Barta bounds for the 4fφ level of ClC²²⁺ at R = 0.6

An electron in ℝ³ has H = −½Δ − 17/r_A − 6/r_B in atomic units, with A and B fixed 0.6 apart. With ξ = (r_A+r_B)/0.6 and η = (r_B−r_A)/0.6, 4fφ is ρ³e^(3iφ)f(ξ)g(η), in cylindrical ρ and φ, where f has no node and g has no node. We enclose its energy E without any integral.

Bounds are rounded outwards (lower ones down, upper ones up). Gaps come from the printed bounds.

The atomic ψ = ρ³e^(3iφ)exp(−(17/4)r_A) has Hψ/ψ = −289/32 − 6/r_B, which has no floor. With both cusps, ρ³e^(3iφ)exp(−(17/4)r_A − (3/2)r_B) has Hψ/ψ = −325/32 − (51/8)cos θ, where AB subtends θ at the electron, so −529/32 ≤ E ≤ −121/32.

For E = −(50/9)p², 2r_Ar_B(H−E) acts on fg as the sum of
X = −(ξ²−1)∂² − 8ξ∂ + p²(ξ²−1) − 13.8ξ and Y = −(1−η²)∂² + 8η∂ + p²(1−η²) − 6.6η.
X's lowest eigenvalue α and Y's lowest β grow with p and cancel at 4fφ, so α + β ≥ 0 at some p proves E ≥ −(50/9)p². By Barta's inequality they lie within the ranges of Xf/f and Yg/g for positive trial functions.

From below, take p = 1.647, t = (ξ−1)/(ξ+1) in [0,1), and f = (ξ+1)^(0.19) e^(−1.647ξ)h(t). Then Xf/f has the term (3.294×4.19 − 13.8)ξ ≥ 0.00186, and the rest is −1.3859 − 0.6061t − [t(1−t)²h″ + (4 − 8.208t − 2.38t²)h′]/h. Put h = exp(∫v dt) with v = 0.06. That makes the rest
−1.6259 − 0.1172t + 0.15t² − 0.0036t³,
whose turning and end values are −1.6259 at t = 0, −1.6490 at 0.40 and −1.5967 at 1. Adding the ξ term's 0.00186, α ≥ −1.648.
Put g = exp(∫v dη) with v = 0.85 + 0.24η. Then Yg/g = 2.7126 − 6.6η − 2.7126η² − (1−η²)(0.9625 + 0.408η + 0.0576η²) + 8η(0.85 + 0.24η)
= 1.7501 − 0.208η + 0.1123η² + 0.408η³ + 0.0576η⁴,
whose turning and end values are 1.7200 at η = −1, 1.8359 at −0.55, 1.7090 at 0.32 and 2.1200 at 1. So β ≥ 1.709, α + β ≥ 0.061, and E ≥ −(50/9)(1.647)² ≥ −15.071. Here and below, coefficients are shown rounded, but each step and value uses the exact ones.

From above, take p = 1.638, and f = (ξ+1)^(0.21) e^(−1.638ξ)h(t). Then Xf/f has the term (3.276×4.21 − 13.8)ξ ≤ −0.00804, and the rest is −1.5280 − 0.6741t − [t(1−t)²h″ + (4 − 8.132t − 2.42t²)h′]/h. Put h = exp(∫v dt) with v = 0.06. That makes the rest
−1.7680 − 0.1898t + 0.1524t² − 0.0036t³,
whose turning and end values are −1.7680 at t = 0, −1.8279 at 0.64 and −1.8089 at 1. Adding the ξ term's −0.00804, α ≤ −1.776.
Put g = exp(∫v dη) with v = 0.87 + 0.17η. Then Yg/g = 2.6830 − 6.6η − 2.6830η² − (1−η²)(0.9269 + 0.2958η + 0.0289η²) + 8η(0.87 + 0.17η)
= 1.7561 + 0.0642η − 0.4250η² + 0.2958η³ + 0.0289η⁴,
whose turning and end values are 1.0000 at η = −1, 1.7587 at 0.08, 1.6987 at 0.79 and 1.7200 at 1. So β ≤ 1.759, α + β ≤ −0.017, and E ≤ −(50/9)(1.638)² ≤ −14.905.

At p = 1.647, α's floor −1.648 becomes −2.00 without the coefficient 0.06. At p = 1.647, β's floor 1.709 becomes −4.68 without the coefficient 0.85 and −0.20 without the coefficient 0.24. Without (ξ+1)^(0.19), Xf/f would fall like −0.624ξ and give no bound.

Tuning p and the polynomials in the two exponents, of the listed degrees in t and η, gives these bounds on E. It starts from a fit to the finite-difference results below. The slack is how far the floors lie under α and β at the true p.
degrees | lower | upper | gap/(−E) | slack under α, β | time
0, 0 | −25.8 | −10.6 | 101% | 0.4, 8 | 7 ms
0, 1 | −16.6 | −14.5 | 14% | 0.4, 2 | 50 ms
1, 2 | −15.022 | −14.943 | 0.53% | 0.002, 0.04 | 0.1 s
1, 3 | −14.993 | −14.963 | 0.20% | 0.002, 0.002 | 0.1 s
2, 4 | −14.98980 | −14.98935 | 0.0030% | 0.0002, 0.0001 | 0.1 s
3, 6 | −14.9895973 | −14.9895900 | 4.9×10⁻⁵% | <10⁻⁶, <10⁻⁶ | 0.1 s

Finite differences, uncertified, give E ≈ −14.9896 and α = −β ≈ −1.739. At degree 2, the best Yg/g touches its floor at −1.00 (weight 0.08) and 0.30 (weight 0.92), the weights being the Lagrange multipliers of the search for the highest floor. As a distribution these have ⟨η⟩ = 0.20 and ⟨η²⟩ = 0.16, against the true 0.19 and 0.14.